Hydrogen in a hard sphere with an electric field and a magnetic field

In atomic units and without spin, H = ½(p + A)² − 1/r + 0.08z, with A = 0.1(−y, x, 0), in the continuum ball r < 6, with ψ = 0 at its wall. Enclose E, the lowest level with L_z = 0. Levels are counted within that sector.

Bounds are rounded outwards (lower ones and floors down, upper ones up). Gaps come from the printed numbers.

Split off U = 0.08z + 0.005(x² + y²), which is at least −0.48 in the ball. The rest, including 0.1L_z, separates, and local energies bound its first levels:
level | orbital | at least | with U = −0.48
1 | 1s | −0.4993 | −0.9793
2 | 2p | −0.0556 | −0.5356
3 | 2s | 0.0127 | −0.4673
4 | 3d | 0.1803 | −0.2997
5 | 4f | 0.4215 | −0.0585

Try f = (6 − r)Y(0, 0), where Y(ℓ, m) are normalized spherical harmonics with Condon–Shortley signs.
  zY(0, 0) = r[(√3/3)Y(1, 0)], and ⟨r⟩ = 3.
  (x² + y²)Y(0, 0) = r²[(2/3)Y(0, 0) − (2√5/15)Y(2, 0)], and ⟨r²⟩ = 72/7.
With ⟨½p²⟩ = 5/36 and ⟨1/r⟩ = 5/12, E ≤ 5/36 − 5/12 + 6/175 ≤ −0.2434, and the variance is 0.1168. Temple's bound E ≥ ⟨H⟩ − variance/(ρ − ⟨H⟩) needs a floor ρ under level 2 but above ⟨H⟩, and −0.5356 is too low.

To raise it, replace U by sU − 0.48(1 − s), so that every level rises with s. A floor ρ for one level then stays valid at larger s. There, each negative root of (H − ρ)v = μ(H − ρ)²v in a basis gives a floor ρ + 1/μ for one of the levels below (Lehmann). With 105 polynomials, and each s chosen beforehand from their Ritz values:
s | floor used | new floors, from level 1 | seconds, given the matrices
0.45 | −0.0585 for level 5 | −0.7617, −0.3531, −0.2076, −0.0788 | 0.006
0.65 | −0.0788 for level 4 | −0.6667, −0.2852, −0.0908 | 0.004
1 | −0.0908 for level 3 | −0.5033, −0.1743 | 0.004
With ρ = −0.1743 as the floor for level 2, the single function f gives E ≥ −0.24349 − 0.1168/0.06919 ≥ −2.0. Four orthogonal functions, each normalized, do better:
function | row of H | row of H² | coefficient
(6 − r)Y(0, 0) | −0.2435, 0.2432, 0.1481, 0 | 0.1760, −0.0957, −0.0127, 0.0495 | 5
(6 − r)(r − 3)Y(0, 0) | 0.2432, 0.0400, 0.0980, 0.1265 | −0.0957, 0.3507, 0.0720, 0.1385 | −1
r(6 − r)Y(1, 0) | 0.1481, 0.0980, 0.0300, 0.1861 | −0.0127, 0.0720, 0.1074, 0.2147 | −3
r(6 − r)(r − 15/4)Y(1, 0) | 0, 0.1265, 0.1861, 0.5618 | 0.0495, 0.1385, 0.2147, 0.8882 | 1
That mixture has ⟨H⟩ ≈ −12.8723/36 ≈ −0.3576, ⟨H²⟩ ≈ 7.3053/36 ≈ 0.2029 and variance 0.0750, so −0.77 ≤ E ≤ −0.35.

Lehmann's lower bound is Temple's for the best mixture. Here it and Ritz's upper bound use polynomials in r, x, y and z that vanish at the wall, and Δ ≈ 0.329 is the distance to level 2.
degree | functions | Lehmann from −0.1743 | Ritz | gap/Δ | seconds, given the matrices
1 | 1 | −2.0 | −0.2 | 5.5 | 0.003
2 | 3 | −0.84 | −0.39 | 1.4 | 0.003
3 | 6 | −0.68 | −0.47 | 0.64 | 0.003
4 | 10 | −0.563 | −0.498 | 0.20 | 0.003
5 | 15 | −0.5123 | −0.5028 | 0.029 | 0.004
7 | 28 | −0.503335 | −0.503278 | 1.7e-4 | 0.004
9 | 45 | −0.50328030 | −0.50328015 | 4.6e-7 | 0.006
The first floor, −0.5356, is below E itself.

The best function has ⟨z⟩ ≈ −0.361 (f has 0) and ⟨x² + y²⟩ ≈ 1.94 (f has 6.86), and its largest weights are 0.9679 on Y(0, 0), 0.0303 on Y(1, 0), 0.0017 on Y(2, 0), 8.5e-5 on Y(3, 0) and 3.7e-6 on Y(4, 0) (uncertified).

Scaling the applied fields:
factor | steps in s | level 2's floor before | after | lower | upper
0.1 | 1 | −0.1036 | −0.0584 | −0.499312 | −0.499310
0.3 | 2 | −0.1996 | −0.0761 | −0.499585 | −0.499584
0.7 | 3 | −0.3916 | −0.1292 | −0.501072 | −0.501071
1 | 3 | −0.5356 | −0.1743 | −0.503281 | −0.503280
1.3 | 3 | −0.6796 | −0.2409 | −0.506920 | −0.506919